Delsarte–Yudin bounds for 69 particles on the sphere S³ with the Coulomb repulsion 1/r

N = 69 classical particles lie on the unit sphere in ℝ⁴, and r is the chord between two. The energy E sums 1/r over all 2346 pairs, and E₀ is its minimum.

Bounds are rounded outwards (lower ones down, upper ones up). Gaps come from the printed bounds, and shares of the gap are rounded so that they add up.

With t = x·y = 1 − r²/2, a pair has f(t) = 1/(2 − 2t)^(1/2). The zonal polynomials of S³ are P₁ = t, P₂ = (4t² − 1)/3, P₃ = 2t³ − t, P₄ = (16t⁴ − 12t² + 1)/5, P₅ = (16t⁵ − 16t³ + 3t)/3, P₆ = (64t⁶ − 80t⁴ + 24t² − 1)/7, P₇ = 16t⁷ − 24t⁵ + 10t³ − t, … By the addition theorem, each structure factor S_k = 1 + (2/69) Σ_pairs P_k(t) is a sum of squares. For h = Σ c_k P_k,
E = 2380.5 c₀ − 34.5 h(1) + Σ_pairs (f − h) + 34.5 Σ_(k≥1) c_k S_k,
so E₀ ≥ 2380.5 c₀ − 34.5 h(1) if h ≤ f and c₁, c₂, … ≥ 0.

Where should h touch f? The uniform moments are ⟨t^j⟩ = 0, 1/4, 0, 1/8, 0, 5/64, 0, 7/128, 0, … If S₁ to S_m vanished, a particle's 68 partners would have Σ t^j = 69⟨t^j⟩ − 1 = −1, 65/4, −1, 61/8, −1, 281/64, −1, 355/128, −1, … up to j = m. Rule m, the Gauss or Radau quadrature for these sums, puts w partners at each root t of a polynomial. As f's derivatives are nonnegative, its Hermite interpolant there is an h ≤ f. Each has c_k ≥ 0, and proves E₀ ≥ 34.5 Σ w f. The last column is the rule's own 1 + Σ w P_(m+1)(t), which no real configuration can make negative. All entries are calculated from the unrounded t and w.
m | polynomial | t (w) | f(t) | lower bound | S_(m+1)
1 | 68t + 1 | −0.015 (68) | 0.7020 | 1646 | −22
2 | (t + 1)(268t − 61) | −1 (13.42), 0.228 (54.58) | 0.5000, 0.8046 | 1746 | −24
3 | 256t² + 12t − 61 | −0.512 (33.39), 0.465 (34.61) | 0.5750, 0.9670 | 1816.9 | −12
4 | (t + 1)(366t² − 98t − 61) | −1 (4.71), −0.296 (37.19), 0.564 (26.1) | 0.5000, 0.6212, 1.070 | 1842.0 | −12
5 | 110t³ + 12t² − 51t − 2 | −0.719 (16.28), −0.039 (33.22), 0.649 (18.5) | 0.5393, 0.6937, 1.193 | 1859.4 | −7.0
6 | (t + 1)(784t³ − 174t² − 294t + 29) | −1 (2.12), −0.562 (21.38), 0.096 (29.51), 0.689 (14.99) | 0.5000, 0.5657, 0.7435, 1.267 | 1866.01 | −6.4
7 | 624t⁴ + 160t³ − 408t² − 60t + 29 | −0.825 (8.42), −0.364 (22.65), 0.216 (24.52), 0.717 (12.41) | 0.5234, 0.6054, 0.7985, 1.329 | 1869.59 | −2.8
8 | (t + 1)(2320t⁴ + 32t³ − 1392t² − 12t + 87) | −1 (0.97), −0.730 (11.36), −0.271 (21.94), 0.262 (22.12), 0.725 (11.61) | 0.5000, 0.5376, 0.6273, 0.8229, 1.349 | 1870.400 | 0.29
At m = 9, 224t⁵ + 240t⁴ − 128t³ − 144t² + 6t + 9 has a root outside (−1, 1). Rule 8 has S₁₀ = 8.8, S₁₁ = −0.29, S₁₂ = −2.3, S₁₃ = 0.14, S₁₄ = 1.8.

For an explicit h of degree 7, round the nodes to −0.8, −0.8, −0.4, −0.4, 0.2, 0.2, 0.7, 0.7 (doubled where h is tangent). Calculated unrounded and shown to 5 decimals, f's divided differences are
order 0: 0.52705, 0.52705, 0.59761, 0.59761, 0.79057, 0.79057, 1.29099, 1.29099
order 1: 0.1464, 0.17642, 0.21343, 0.32159, 0.49411, 1.00085, 2.15166
order 2: 0.07505, 0.09253, 0.18026, 0.28752, 1.01349, 2.30161
order 3: 0.04372, 0.08773, 0.17877, 0.65997, 2.57625
order 4: 0.04401, 0.09104, 0.43746, 1.74208
order 5: 0.04703, 0.23095, 1.18602
order 6: 0.12261, 0.63671
order 7: 0.34273
h = 0.52705 + 0.1464(t + 0.8) + 0.07505(t + 0.8)² + 0.04372(t + 0.8)²(t + 0.4) + 0.04401(t + 0.8)²(t + 0.4)² + 0.04703(t + 0.8)²(t + 0.4)²(t − 0.2) + 0.12261(t + 0.8)²(t + 0.4)²(t − 0.2)² + 0.34273(t + 0.8)²(t + 0.4)²(t − 0.2)²(t − 0.7)
= 0.70645 + 0.35643t + 0.28133t² + 0.17916t³ + 0.02237t⁴ + 0.21t⁵ + 0.56817t⁶ + 0.34273t⁷
= 0.82397 + 0.58661 P₁ + 0.46328 P₂ + 0.34452 P₃ + 0.22893 P₄ + 0.13577 P₅ + 0.06214 P₆ + 0.02142 P₇.
Here f − h = (t + 0.8)²(t + 0.4)²(t − 0.2)²(t − 0.7)² f⁽⁸⁾(ξ)/40320 ≥ 0, h(1) = 2.66664 and E₀ ≥ 1869.4.

Rule 8 violates S₁₁ ≥ 0. Linear programs go further, with h ≤ f proved in interval arithmetic.
degree | k > 8 held at S_k ≈ 0 | nearest shells t (w) with w ≥ 0.01, uncertified | lower bound | next S_k ≤ −0.002 (k ≤ 26) | seconds
11 | 11 | −0.269 (21.9), 0.262 (22.08), 0.725 (11.6) | 1870.405 | S₁₂ = −2.6 | 0.05
12 | 12 | −0.157 (12.78), 0.277 (20.74), 0.727 (11.44) | 1870.508 | S₁₃ = −1.6 | 0.05
13 | 11, 12, 13 | −0.051 (9.29), 0.291 (19.24), 0.728 (11.33) | 1870.567 | S₁₄ = −1.5 | 0.06
14 | 11, 12, 13, 14 | 0.04 (8.96), 0.307 (17.21), 0.728 (11.24) | 1870.610 | S₁₅ = −0.68 | 0.05
26 | 11, 12, 13, 14, 15, 19, 22, 23 | 0.079 (9.1), 0.314 (16.05), 0.729 (11.21) | 1870.622 | – | 0.09

The best of 1000 numerical descents has, numerically, 15 kinds of site, with t from −1 to 0.781. Its verified energy gives 1870.622 ≤ E₀ ≤ 1871.300. Random positions average 1991.3, so the correlation energy (the amount that the upper bound saves) is 120.0. Relative to the correlation energy, the gap is 188% at degree 1, 104% at 2, 45% at 3, 24% at 4, 9.9% at 5, 4.4% at 6, 1.4% at 7, 0.75% at 8, 0.75% at 11, 0.66% at 12, 0.61% at 13, 0.58% at 14 and 0.57% at 26.

Of the remaining gap of 0.678, Σ (f − h) supplies 53.5% (all shares are uncertified, and from unrounded values). Here the trial's pairs are assigned to the relaxed optimum's nearest shell in t, for the first 7 of 9:
r | partners, relaxed | partners, trial | share of gap
0.737 | 11.2 | 11.74 | 47.8%
1.171 | 16.1 | 15.54 | 4.6%
1.357 | 9.10 | 9.3 | 0.2%
1.589 | 9.75 | 8.81 | 0.1%
1.634 | 9.25 | 9.68 | under 0.1%
1.792 | 4.08 | 5.65 | 0.1%
1.883 | 7.67 | 5.51 | 0.2%
The S_k supply 46.5%, with 13.3% from those that the next table leaves out. Forbidding P_k at degree 26 adds the last column to the relative gap. A 0 means zero within the solvers' tolerance.
k | c_k | relaxed S_k | trial S_k | share of gap | loss
1 | 0.595 | 0 | 8.7×10⁻⁸ | under 0.1% | 459%
2 | 0.480 | 0 | 8.5×10⁻⁵ | 0.2% | 161%
6 | 0.0871 | 0 | 0.0065 | 2.9% | 8.7%
7 | 0.0370 | 0 | 0.0072 | 1.4% | 3.3%
8 | 0.00987 | 0 | 0.22 | 10.8% | 0.41%
9 | 0 | 1.5 | 2.6 | 0% | 0
10 | 0 | 6.2 | 3.6 | 0% | 0
11 | 0.00273 | 0 | 0.87 | 12.1% | 0.042%
12 | 0.00433 | 0 | 0.26 | 5.8% | 0.11%

No slack term can exceed the gap, so a ground state has every r ≥ 0.32 (by interval bounds on the last f − h; the trial's least is 0.662) and S₁ ≤ 0.678/(34.5c₁) ≤ 0.034, or |Σx| ≤ 1.6.